Rydberg blockade on a 16-site fragment of the simple cubic lattice, at detuning Δ = 1.5

Among 16 atoms, the blockaded pairs are 1–2, 1–3, 1–9, 2–4, 2–10, 3–4, 3–11, 4–12, 5–6, 5–7, 5–13, 6–8, 6–14, 7–8, 7–9, 7–15, 8–10, 8–16, 9–10, 9–11, 10–12, 11–12, 13–14, 13–15, 14–16, 15–16. No such pair may be doubly excited. In units of half the Rabi frequency, H = −Σ σˣᵢ − Δk on the allowed configurations, where k counts excited atoms and Δ = 1.5. Bound the lowest energy E₀.

Bounds, including those on Hψ/ψ, ⟨k⟩ and the cliques' levels, are rounded outwards (lower ones down, upper ones up). Widths come from the printed bounds.

Keeping the blockade only inside the cliques {1,2}, {3,4}, {5,6}, {7,15}, {8,16}, {9,11}, {10,12}, {13,14} enlarges the space, which can only lower the energy. Each clique is then a superatom whose drive grows as √size, with lowest level −(1.5 + √(2.25 + 4×2))/2 > −2.351, so E₀ ≥ −8×2.351 = −18.808.

Off-diagonal elements are ≤ 0, so E₀ ≥ min Hψ/ψ for any ψ > 0 (Barta). The N(k) configurations with k excitations leave at most F(k) atoms free to be excited. Take ψ = 1.17ᵏ. Then Hψ/ψ (last column) is lowest for an excited set that leaves the most free:
k | N | such a set | its free atoms | F | −k/1.17 − 1.5k − 1.17F ≥
0 | 1 | {} | {1…16} | 16 | −18.72
1 | 16 | {1} | {4…8,10…16} | 12 | −16.4
2 | 94 | {1,4} | {5,6,7,8,10,11,13,14,15,16} | 10 | −16.41
3 | 256 | {1,4,11} | {5,6,7,8,10,13,14,15,16} | 9 | −17.6
4 | 344 | {1,4,10,11} | {5,6,7,13,14,15,16} | 7 | −17.61
5 | 236 | {1,4,6,10,11} | {7,13,15,16} | 4 | −16.46
6 | 94 | {1,4,5,11,14,15} | {8,10} | 2 | −16.47
7 | 20 | {1,4,6,7,10,11,13} | {16} | 1 | −17.66
8 | 2 | {1,4,6,7,10,11,13,16} | {} | 0 | −18.84
So this ψ gives E₀ ≥ −18.84. From above, ψ = 2.3ᵏ weights the rows by N×5.29ᵏ, mostly k = 4 (3.9%), k = 5 (14.2%), k = 6 (29.9%), k = 7 (33.6%) and k = 8 (17.8%). The unrounded weights give ⟨k⟩ ≥ 6.454, so E₀ ≤ −(1.5 + 2/2.3)⟨k⟩ ≤ −15.29.

Now let ψ be any function of k. Barta gives E₀ ≥ −16.97 if every ratio r(k) = ψ(k+1)/ψ(k) has F(k)r(k) ≤ 16.97 − 1.5k − k/r(k−1). Rounding each down:
  r(0) = 16.97/16 → 1.06
  r(1) = (16.97 − 1.5 − 1/1.06)/12 → 1.21
  r(2) = (16.97 − 3 − 2/1.21)/10 → 1.231
  r(3) = (16.97 − 4.5 − 3/1.231)/9 → 1.114
  r(4) = (16.97 − 6 − 4/1.114)/7 → 1.054
  r(5) = (16.97 − 7.5 − 5/1.054)/4 → 1.181
  r(6) = (16.97 − 9 − 6/1.181)/2 → 1.444
  r(7) = (16.97 − 10.5 − 7/1.444)/1 → 1.622
and finally 16.97 − 12 − 8/1.622 ≈ 0.038 ≥ 0. This is a tridiagonal eigenproblem with squared off-diagonals (k+1)F(k) = 16, 24, 30, 36, 35, 24, 14, 8. Rayleigh's upper bound replaces F(k) by its mean (k+1)N(k+1)/N(k), giving 16, 2²×94/16 ≈ 23.5, 3²×256/94 ≈ 24.5, 4²×344/256 ≈ 21.5, 5²×236/344 ≈ 17.2, 6²×94/236 ≈ 14.3, 7²×20/94 ≈ 10.4, 8²×2/20 ≈ 6.40.

Barta's and Rayleigh's bounds, each optimized separately, with parameters counted after symmetry and widths relative to the 4.0134 that driving provably gains below −12:
  ψ(k), from the two tridiagonal eigenvalues (8 parameters): [−16.9663, −15.3184], 41%
  a factor per excited atom (3 parameters): [−18.8063, −15.3637], 86%
  × a function of k (10 parameters): [−16.9663, −15.3796], 40%
  × a factor per free atom (13 parameters): [−16.2002, −15.8488], 8.8%
  × second-neighbour pair factors (19 parameters): [−16.1005, −15.8770], 5.6%
  eigenvector (all 1063 configurations): [−16.0135, −16.0134]

Eigenvectors also give E₀ ≥ −14.4601 at Δ = 1.25 and −17.6374 at 1.75. By concavity in Δ, the ground state's ⟨k⟩ lies between 4(16.0134 − 14.4601) = 6.2132 and 4(17.6374 − 16.0134) = 6.496.